An image state outside a dielectric in a pressing field

The image charge is 0.5, and its plane lies β = 3 behind the wall, so v = 0.125/(z + 3). In atomic units H = −½ d²/dz² + V on the continuum z > 0, with a hard wall at 0 and V = −v + 0.01z. Enclose E, the third level.

Bounds are rounded outwards (lower ones down, upper ones up), and coefficients so as to lower each tangent and raise the parabola; even an exact value may get a small safety margin. Gaps and percentages come from the printed numbers.

Near 0, v ≈ 1/24 − (1/72)z, and far out v ≈ 0.125/z − 0.375/z². Since V ≥ −0.125/z, the Coulomb level with two nodes, n = 3, gives E ≥ −0.125²/(2·3²) = −1/1152. V is convex in 1/z, so it lies above its tangent at z = 9.5, 0.1875 − 0.9748/z. Hence E ≥ 0.1875 − 0.9748²/(2·3²) ≥ 0.1347. V is concave in z², so it lies below the parabola 0.0597 + 0.0003726z² that touches at z = 14. Its frequency is ω = √0.0007452, so E ≤ 0.0597 + 5.5ω ≤ 0.2099.

Some values, each from the unrounded v:
z | z·v | V | tangent | parabola
0.4 | 0.0147 | −0.0328 | −2.25 | 0.0598
1 | 0.0313 | −0.0213 | −0.787 | 0.0601
3 | 0.0625 | 0.00917 | −0.137 | 0.0631
7 | 0.0875 | 0.0575 | 0.0482 | 0.0780
10 | 0.0962 | 0.0904 | 0.0900 | 0.0970
20 | 0.109 | 0.195 | 0.139 | 0.209
30 | 0.114 | 0.296 | 0.155 | 0.395
70 | 0.120 | 0.698 | 0.174 | 1.89

Temple's E ≥ ⟨H⟩ − variance/(ρ − ⟨H⟩) needs a floor ρ under all but three levels. The tangent at z = 12, with n = 4, gives 0.2383 − 1.521²/(2·4²) ≥ 0.166, which is below E. Counting nodes in a staircase below V gives ρ = 0.2395.

Lehmann's and Ritz's bounds from z (1 + αz)exp(−αz), with a geometric sequence of α chosen afresh in each row. The moments (uncertified) are Ritz's, and the variance is that of the mixture with the highest Temple bound. Gaps are relative to the last ⟨v⟩.
functions | first α | ratio | ⟨z⟩ | ⟨v⟩ | variance | lower | upper | gap/⟨v⟩ | seconds, given the α
3 | 0.28 | 1.2 | 14.0 | 0.0110 | 0.0018 | 0.147 | 0.211 | 6.7 | 0.01
4 | 0.3 | 1.2 | 16.1 | 0.00858 | 7.3e-4 | 0.183 | 0.204 | 2.2 | 0.02
5 | 0.3 | 1.3 | 15.1 | 0.00902 | 4.4e-4 | 0.188 | 0.200 | 1.3 | 0.02
7 | 0.3 | 1.2 | 13.5 | 0.00955 | 5.4e-5 | 0.19318 | 0.19412 | 0.098 | 0.03
10 | 0.2 | 1.2 | 13.4 | 0.00959 | 1.3e-5 | 0.19373 | 0.19385 | 0.013 | 0.03
14 | 0.3 | 1.2 | 13.3 | 0.00960 | 2.3e-6 | 0.193797 | 0.193824 | 0.0028 | 0.04
19 | 0.2 | 1.2 | 13.3 | 0.00960 | 9.4e-8 | 0.1938199 | 0.1938218 | 2.0e-4 | 0.06

So 0.1938199 ≤ E ≤ 0.1938218. Half of the variance comes from z < 12 with three functions, and from z < 15 with 19. Relative to ⟨v⟩, the earlier lower bounds fall short of the best upper one by 2030% (Coulomb) and 616% (tangent).

Varying β:
β | tangent | parabola | lower | upper
1.05 | 0.1327 | 0.209 | 0.190881 | 0.190901
2.1 | 0.1339 | 0.2095 | 0.192731 | 0.192755
3 | 0.1347 | 0.2099 | 0.1938199 | 0.1938218
4.2 | 0.1357 | 0.2103 | 0.194844 | 0.194874
8.4 | 0.1378 | 0.2116 | 0.197019 | 0.197055